Lowest energy at 6 flux quanta per cell in a square lattice with plane group p4gm

A spinless charge in the infinite plane has H = (−i∇ − A)² + V, with

V = −4 C₁
C₁ = sin 3x sin 2y − sin 2x sin 3y

Lengths are in units of a/2π and energies of (2πħ/a)²/2m, for a square of side a. Reciprocal vectors G = (h, j) have integer entries, and |G|² = h² + j². The field B = curl A is uniform, and B times the cell's area is 2π × 6. Bound the bottom E₀ of the spectrum.

Bounds are rounded outwards (lower ones down, upper ones up) unless marked ≈, and the factors exp(−X/2) and √(1 − exp(−X)) below are rounded up. Percentages come from the printed numbers.

The cell's area is 4π², so B ≈ 0.95493, and without V the Landau levels are (2n + 1)B. Term by term V ≥ −(4×2) = −8, and subdividing the cell proves V ≥ v = −7.27. Hence E₀ ≥ B + v ≥ −6.316. By the diamagnetic inequality, E₀ is also at least its value with no field, which plane waves put above −0.658. To mix the two, let K = (−i∇ − A)² ≥ B and write H = 0.1K + (0.9K + V). The bracket is at least the bottom of −0.9∇² + V, which plane waves put above −0.743. So E₀ ≥ 0.1B − 0.743 ≥ −0.648, better than either.

Let P project on the lowest Landau level. It turns a wave exp(iG·r) into exp(−X/2) times a unitary, with X = |G|²/2B. These are the waves of V and V²:

wave | G² | sum of coefficients' sizes ≤ | X | exp(−X/2) ≤
C₁ | 13 | 2 | 6.81 | 0.034
C₂ = cos x cos y | 2 | 1 | 1.047 | 0.593
C₃ = cos 4x + cos 4y | 16 | 2 | 8.38 | 0.016
C₄ = cos 5x cos y + cos x cos 5y | 26 | 2 | 13.6 | 0.002
C₅ = cos 6x + cos 6y | 36 | 2 | 18.8 | 0.001
C₆ = cos 5x cos 5y | 50 | 1 | 26.2 | 0.001
C₇ = cos 6x cos 4y + cos 4x cos 6y | 52 | 2 | 27.2 | 0.001

So ‖PVP‖ ≤ 8×0.034 = 0.272. Each wave leaks out of the level with amplitude √(1 − exp(−X)), so the squared coupling to higher levels is at most (8×1)² ≤ 64.0. It's also at most ‖PV²P‖, and
V² = 8 − 8 C₂ − 4 C₃ + 8 C₄ − 4 C₅ − 8 C₆ + 4 C₇
makes that at most 8 + 8×0.593 + 8×0.016 + 16×0.002 + 8×0.001 + 8×0.001 + 8×0.001 ≤ 13.0. The two blocks of H are at least B − 0.272 ≥ 0.6829 and 3B + v ≥ −4.4053. The 2×2 matrix with that diagonal and squared coupling 13 gives E₀ ≥ −6.274, which is no improvement. From above, the level's Gaussian state damps each wave by exp(−X). Centred at (1/6, 7/6)π, where C₁ ≈ 1.73, it gives E₀ ≤ 0.948.

The unitaries for (1, 0) and (0, 1) commute up to exp(±2πi × 1/6), so they reduce to 6×6 clock and shift matrices, times phases exp(iθ₁) and exp(iθ₂). Now let P keep N levels. At each θ, Ritz's method gives an upper bound. Any E < (2N + 1)B + v is a lower one if no eigenvalue falls below it on subtracting [PV²P − (PVP)²]/[(2N + 1)B + v − E] (Schur). The best state's energy is stationary in θ, so a grid of half-spacing δ misses it by at most ½Σ|V(G)|(|h| + |j|)²δ² ≈ 100δ², an allowance that the lower bounds include.

N | (2N + 1)B + v | E₀ ≥ | E₀ ≤ | width/(B − E₀) | allowance for θ | time
1 | −4.41 | −6.103 | 0.751 | 679% | 0.085 | 0.3 s
2 | −2.50 | −4.742 | 0.734 | 542% | 0.085 | 0.3 s
4 | 1.32 | −2.373 | 0.613 | 296% | 0.085 | 0.5 s
8 | 8.96 | −0.397 | 0.108 | 50% | 0.0094 | 13 s
14 | 20.42 | −0.101 | −0.056 | 4.5% | 0.0094 | 16 s

So −0.101 ≤ E₀ ≤ −0.056, and the lattice lowers the energy by between 1.010 and 1.056. The table's percentages take B − E₀ as 1.010. At other fields:

flux quanta | B | E₀ | B − E₀
0 | 0 | [−0.658, −0.657] | [0.657, 0.658]
3 | 0.477 | [−0.44, −0.32] | [0.79, 0.92]
6 | 0.95493 | [−0.101, −0.056] | [1.010, 1.056]
12 | 1.9099 | [0.296, 0.307] | [1.602, 1.614]